Order of two Bloch levels at M in a simple cubic lattice with space group Pm3̄n

A particle in the infinite continuum has H = −∇² + V, with

V = 0.5 C₁ − 0.4 C₂
C₁ = cos 2x cos y − cos 2x cos z + cyclic
C₂ = cos 2x cos y cos z + cyclic

Lengths are in units of a/2π and energies of (2πħ/a)²/2m, for a cube of side a. Reciprocal vectors G = (h, j, l) have integer entries, and |G|² = h² + j² + l².

At Bloch vector k = (1/2, 1/2, 0), sector A is even under (x, y, z) → (−x, y, z), (−y + π, −x + π, z + π) and (x, y, −z). Sector B is even under (x, y, −z), and odd under (−x, y, z) and (y + π, x + π, z + π). Bound their lowest levels, E_A and E_B, and Δ = E_B − E_A. “+ cyclic” adds the two images, under x → y → z → x, of all the terms before it in its sum.

Bounds are rounded outwards (lower ones down, upper ones up), and each term in a sum's upper bound is rounded up. Percentages and bounds on Δ come from the printed numbers.

Term by term V ≥ −(0.5×6 + 0.4×3) = −4.2, and subdividing the cell proves V ≥ v = −2.41.

Sector A has symmetrized waves of kinetic energy 0.5, 2.5, 3.5, …, of which eleven are needed.

function | kinetic energy t | mean square
f₁ = cos(x/2) sin(y/2) | 0.5 | 1/4
f₂ = cos(3x/2) sin(y/2) − cos(x/2) sin(3y/2) | 2.5 | 1/2
f₃ = cos(3x/2) sin(y/2) cos z + cos(x/2) sin(3y/2) cos z | 3.5 | 1/4
f₄ = cos(3x/2) sin(3y/2) | 4.5 | 1/4
f₅ = cos(x/2) sin(y/2) cos 2z | 4.5 | 1/8
f₆ = cos(5x/2) sin(y/2) + cos(x/2) sin(5y/2) | 6.5 | 1/2
f₇ = cos(3x/2) sin(y/2) cos 2z − cos(x/2) sin(3y/2) cos 2z | 6.5 | 1/4
f₈ = cos(5x/2) sin(y/2) cos z − cos(x/2) sin(5y/2) cos z | 7.5 | 1/4
f₉ = cos(5x/2) sin(3y/2) − cos(3x/2) sin(5y/2) | 8.5 | 1/2
f₁₀ = cos(3x/2) sin(3y/2) cos 2z | 8.5 | 1/8
f₁₁ = cos(5x/2) sin(3y/2) cos z + cos(3x/2) sin(5y/2) cos z | 9.5 | 1/4

C₁f₁ = −(1/4) f₂ − (1/2) f₃ + (1/2) f₄ + f₅ − (1/4) f₆ + (1/2) f₇ − (1/2) f₈ + (1/4) f₉
C₂f₁ = −(1/4) f₃ − (1/4) f₅ − (1/4) f₇ − (1/4) f₈ + (1/4) f₁₀ + (1/4) f₁₁
Vf₁ = −0.125 f₂ − 0.15 f₃ + 0.25 f₄ + 0.6 f₅ − 0.125 f₆ + 0.35 f₇ − 0.15 f₈ + 0.125 f₉ − 0.1 f₁₀ − 0.1 f₁₁

So f₁ has energy θ = 0.5, and squared couplings (after normalization) w₂ = 0.125²×2 = 0.03125, w₃ = 0.15² = 0.0225, w₄ = 0.25² = 0.0625, w₅ = 0.6²/2 = 0.18, w₆ = 0.125²×2 = 0.03125, w₇ = 0.35² = 0.1225, w₈ = 0.15² = 0.0225, w₉ = 0.125²×2 = 0.03125, w₁₀ = 0.1²/2 = 0.005 and w₁₁ = 0.1² = 0.01. W = V − v is nonnegative with mean 2.41 in f₁, so Cauchy–Schwarz gives W ≥ |Wf₁⟩⟨Wf₁|/⟨f₁, Wf₁⟩ (Aronszajn). This rank-one term lifts the lowest level of −∇² + v from −1.91 to at least E, for any E between that and the next level, 0.09, at which Σ w/(t + v − E) ≤ 2.41²/(E + 1.91) − 2.41. At E = 0.01 the left side is 0.03125/0.08 + 0.0225/1.08 + 0.2425/2.08 + 0.15375/4.08 + 0.0225/5.08 + 0.03625/6.08 + 0.01/7.08 ≤ 0.391 + 0.021 + 0.117 + 0.038 + 0.005 + 0.006 + 0.002 = 0.580 and the right is at least 0.615, so E_A ≥ 0.01. V averages 0 in f₅, so f₁ + u f₅ has energy (0.5 + 0.6 u + 2.25 u²)/(1 + 0.5 u²), and u = −0.15 gives E_A ≤ 0.46.

Sector B starts at t = 0.5, 2.5, 3.5, …, of which eleven are needed.

function | t | mean square
g₁ = sin(x/2) cos(y/2) | 0.5 | 1/4
g₂ = sin(3x/2) cos(y/2) − sin(x/2) cos(3y/2) | 2.5 | 1/2
g₃ = sin(3x/2) cos(y/2) cos z + sin(x/2) cos(3y/2) cos z | 3.5 | 1/4
g₄ = sin(3x/2) cos(3y/2) | 4.5 | 1/4
g₅ = sin(x/2) cos(y/2) cos 2z | 4.5 | 1/8
g₆ = sin(5x/2) cos(y/2) + sin(x/2) cos(5y/2) | 6.5 | 1/2
g₇ = sin(3x/2) cos(y/2) cos 2z − sin(x/2) cos(3y/2) cos 2z | 6.5 | 1/4
g₈ = sin(5x/2) cos(y/2) cos z − sin(x/2) cos(5y/2) cos z | 7.5 | 1/4
g₉ = sin(5x/2) cos(3y/2) − sin(3x/2) cos(5y/2) | 8.5 | 1/2
g₁₀ = sin(3x/2) cos(3y/2) cos 2z | 8.5 | 1/8
g₁₁ = sin(5x/2) cos(3y/2) cos z + sin(3x/2) cos(5y/2) cos z | 9.5 | 1/4

C₁g₁ = −(1/4) g₂ + (1/2) g₃ − (1/2) g₄ − g₅ + (1/4) g₆ + (1/2) g₇ − (1/2) g₈ + (1/4) g₉
C₂g₁ = −(1/4) g₃ − (1/4) g₅ + (1/4) g₇ + (1/4) g₈ + (1/4) g₁₀ + (1/4) g₁₁
Vg₁ = −0.125 g₂ + 0.35 g₃ − 0.25 g₄ − 0.4 g₅ + 0.125 g₆ + 0.15 g₇ − 0.35 g₈ + 0.125 g₉ − 0.1 g₁₀ − 0.1 g₁₁

Here θ = 0.5, and w₂ = 0.125²×2 = 0.03125, w₃ = 0.35² = 0.1225, w₄ = 0.25² = 0.0625, w₅ = 0.4²/2 = 0.08, w₆ = 0.125²×2 = 0.03125, w₇ = 0.15² = 0.0225, w₈ = 0.35² = 0.1225, w₉ = 0.125²×2 = 0.03125, w₁₀ = 0.1²/2 = 0.005 and w₁₁ = 0.1² = 0.01. Now W has mean 2.41, and E = 0 lies between −1.91 and 0.09. The sum is 0.03125/0.09 + 0.1225/1.09 + 0.1425/2.09 + 0.05375/4.09 + 0.1225/5.09 + 0.03625/6.09 + 0.01/7.09 ≤ 0.348 + 0.113 + 0.069 + 0.014 + 0.025 + 0.006 + 0.002 = 0.577, against 2.41²/1.91 − 2.41 ≥ 0.63, so E_B ≥ 0. V averages −0.425 in g₃, so g₁ + u g₃ has energy (0.5 + 0.7 u + 3.075 u²)/(1 + u²), and u = −0.13 gives E_B ≤ 0.46.

So far −0.46 ≤ Δ ≤ 0.45, which leaves the order open. Now let P project on a sector's n functions of least kinetic energy, listed above or not. Ritz's upper bound ignores the rest. Schur's lower bound keeps the couplings to them, but lowers V to −2.41 among them. Aronszajn's lowers W = V + 2.41 ≥ 0 to WP(PWP)⁻¹PW, and also bounds the second level, which Temple's inequality needs.

sector | n | Ritz (upper) | Schur | Aronszajn | Temple | (upper − best lower)/splitting | time
A | 1 | 0.50 | −0.01 | 0.01 | no bound | 1.6×10⁴% | 5 ms
A | 3 | 0.48 | 0.26 | 0.28 | 0.13 | 6334% | 5 ms
A | 7 | 0.374 | 0.357 | 0.358 | 0.319 | 507% | 6 ms
A | 16 | 0.36254 | 0.36190 | 0.36192 | 0.35755 | 20% | 6 ms
A | 37 | 0.3619911 | 0.3619829 | 0.3619831 | 0.3618880 | 0.25% | 9 ms
A | 84 | 0.36198369 | 0.36198368 | 0.36198367 | 0.36198347 | 0.00032% | 20 ms
B | 1 | 0.50 | −0.02 | 0.00 | no bound | 1.6×10⁴% | 5 ms
B | 3 | 0.44 | 0.29 | 0.30 | 0.18 | 4433% | 5 ms
B | 7 | 0.392 | 0.346 | 0.348 | 0.291 | 1393% | 5 ms
B | 16 | 0.35948 | 0.35872 | 0.35874 | 0.35524 | 23% | 5 ms
B | 37 | 0.358840 | 0.358824 | 0.358824 | 0.358693 | 0.51% | 8 ms
B | 84 | 0.35882592 | 0.35882588 | 0.35882588 | 0.35882549 | 0.0013% | 17 ms

Hence −0.00315781 ≤ Δ ≤ −0.00315776, and B is lower. The table's percentages take the splitting as 0.003157785. Among all the levels at this k (uncertified), E_A is band 2 and E_B is band 1.

First-order perturbation theory gives Δ = 0, missing the splitting. Second order gives 0.5 − 0.03125/2 − 0.0225/3 − 0.2425/4 − 0.15375/6 − 0.0225/7 − 0.03625/8 − 0.01/9 ≈ 0.38177 for A, which is provably too high, by about 627% of |Δ|. For B it gives 0.5 − 0.03125/2 − 0.1225/3 − 0.1425/4 − 0.05375/6 − 0.1225/7 − 0.03625/8 − 0.01/9 ≈ 0.37582, which is provably too high, by about 538% of |Δ|.

Against E_A ≈ 0.36198, at n = 7 the Ritz value, 0.37374, is 0.01176 too high and the Schur bound, 0.35768, is 0.00430 too low. The omitted part of the state has mean kinetic energy 8.8 and mean potential −0.3 (uncertified), where the bound assumes −2.41. Giving every omitted function the least of their kinetic energies, 7.5, makes the Schur bound 0.35303, which multiplies its error by 2.1. Using the floor −4.2 instead makes the Schur bound 0.35033, which multiplies its error by 2.7.